Quantum Max Cut on a graph with 7 vertices and 11 edges

On 7 qubits, hᵢⱼ = (1 − SWAPᵢⱼ)/2 projects on a singlet. Bound the top eigenvalue λ of Σ hᵢⱼ over the 11 edges 1–2, 1–3, 2–3, 2–4, 3–4, 3–7, 4–5, 4–6, 5–6, 5–7, 6–7.

Bounds are rounded outwards (lower ones down, upper ones up). Percentages come from the printed bounds, and the share of λ that the matching achieves is rounded down.

Any state's score bounds λ from below. A maximum cut, {1,4,7} | {2,3,5,6}, misses 2–3, 5–6, and scores 9/2 as a product state. Singlets on the matching 1–3, 4–6, 5–7 leave 1/4 on the other edges, and score 3 + 8/4 = 5.

From above, a star of d edges has Σh ≤ (d+1)/2, so the positive parts of 2⟨h⟩ − 1 form a fractional matching. Its dual, yᵢ + yⱼ ≥ 1 with y = 1/2 on every vertex, gives λ ≤ (11 + 3.5)/2 = 7.25.

Squares of Hermitian operators are nonnegative, and expand by h² = h and {hᵢⱼ, hᵢₖ} = (hᵢⱼ + hᵢₖ − hⱼₖ)/2.
  (3 − 2(h₁₂ + h₂₄) − h₂₃)² = 9 − 5(h₁₂ + h₂₄) − 3h₂₃ − (h₁₃ + h₃₄) − 2h₁₄, weight 17
  (5 − 2(h₁₃ + h₃₄) − 3h₃₇)² = 25 − 11(h₁₃ + h₃₄) − 15h₃₇ − 2h₁₄ − 3(h₁₇ + h₄₇), weight 6
  (7 − 3(h₂₄ + h₃₄ + h₄₅ + h₄₆))² = 49 − 19.5(h₂₄ + h₃₄ + h₄₅ + h₄₆) − 4.5(h₂₃ + h₂₅ + h₂₆ + h₃₅ + h₃₆ + h₅₆), weight 9
  (2 − (h₃₇ + h₅₇ + h₆₇))² = 4 − 2(h₃₇ + h₅₇ + h₆₇) − 0.5(h₃₅ + h₃₆ + h₅₆), weight 85
  (3 − 2(h₁₂ + h₁₃ + h₂₃))² = 9 − 6(h₁₂ + h₁₃ + h₂₃), weight 29
  (3 − 2(h₄₅ + h₄₆ + h₅₆))² = 9 − 6(h₄₅ + h₄₆ + h₅₆), weight 14
  (3 − 2(h₅₆ + h₅₇ + h₆₇))² = 9 − 6(h₅₆ + h₅₇ + h₆₇), weight 15
The weighted sum is ≥ 0, with constant 17×9 + 6×25 + 9×49 + 85×4 + 29×9 + 14×9 + 15×9 = 1606. Dropping non-edges, each coefficient of −h should reach 260:
  1–2: 17×5 + 29×6 = 259, short by 1
  1–3: 17×1 + 6×11 + 29×6 = 257, short by 3
  2–3: 17×3 + 9×4.5 + 29×6 = 265.5
  2–4: 17×5 + 9×19.5 = 260.5
  3–4: 17×1 + 6×11 + 9×19.5 = 258.5, short by 1.5
  3–7: 6×15 + 85×2 = 260
  4–5, 4–6: 9×19.5 + 14×6 = 259.5, short by 0.5 each
  5–6: 9×4.5 + 85×0.5 + 14×6 + 15×6 = 257, short by 3
  5–7, 6–7: 85×2 + 15×6 = 260
Since h ≤ 1, λ ≤ (1606 + 9.5)/260 < 6.2135.

Diagonalization certifies 5.89759 ≤ λ ≤ 5.89760. Measured from the lower end, the stars are 23% off and these squares 5.4%. At level k of a hierarchy, a semidefinite program finds the best sum of squares of degree-k polynomials in Paulis or swaps:
  Pauli level 1 (16 moments): λ ≤ 8.0001, 36% off
  swap level 1 (81 moments): λ ≤ 5.9513, 0.91% off
  Pauli level 2 (81 moments): λ ≤ 5.9116, 0.24% off
  swap level 2 (141 moments, 0.8 s): λ ≤ 5.89760, <0.001% off

Uncertified ⟨h⟩ at swap level 1 (in brackets, the top eigenstate), for one edge of each symmetry class: 0.81 (0.85) on 1–2, 0.61 (0.58) on 1–3, 0.06 (0.04) on 2–3, 0.60 (0.55) on 2–4, 0.59 (0.62) on 3–4, 0.69 (0.64) on 3–7, 0.59 (0.63) on 4–5, 0.17 (0.00) on 5–6, 0.61 (0.68) on 5–7. The relaxation puts 7.582 on the 21 pairs within {1…7}, where a total spin ≥ 1/2 allows (7 − 1)(7 + 3)/8 = 7.5. That constraint alone gives 5.9325, closing 35% of the gap.

Total spin 7/2 scores 0. For each lower total spin S, the top eigenvalue, and its bound from swap level 1 with ⟨hS²⟩ = S(S+1)⟨h⟩ imposed:
  S = 5/2, irrep [6,1], dimension 7 − 1 = 6: x/2 ≈ 2.942, where x⁴ − 15x³ + 78x² − 160x + 98 = 0; bound 2.943
  S = 3/2, irrep [5,2], dimension 21 − 7 = 14: 4.834; bound 4.884
  S = 1/2, irrep [4,3], dimension 35 − 21 = 14: 5.898; bound 5.925
Only S = 1/2 has a bound reaching λ.

By the printed squares alone, the matching achieves 5/6.2135 ≥ 80.4% of λ.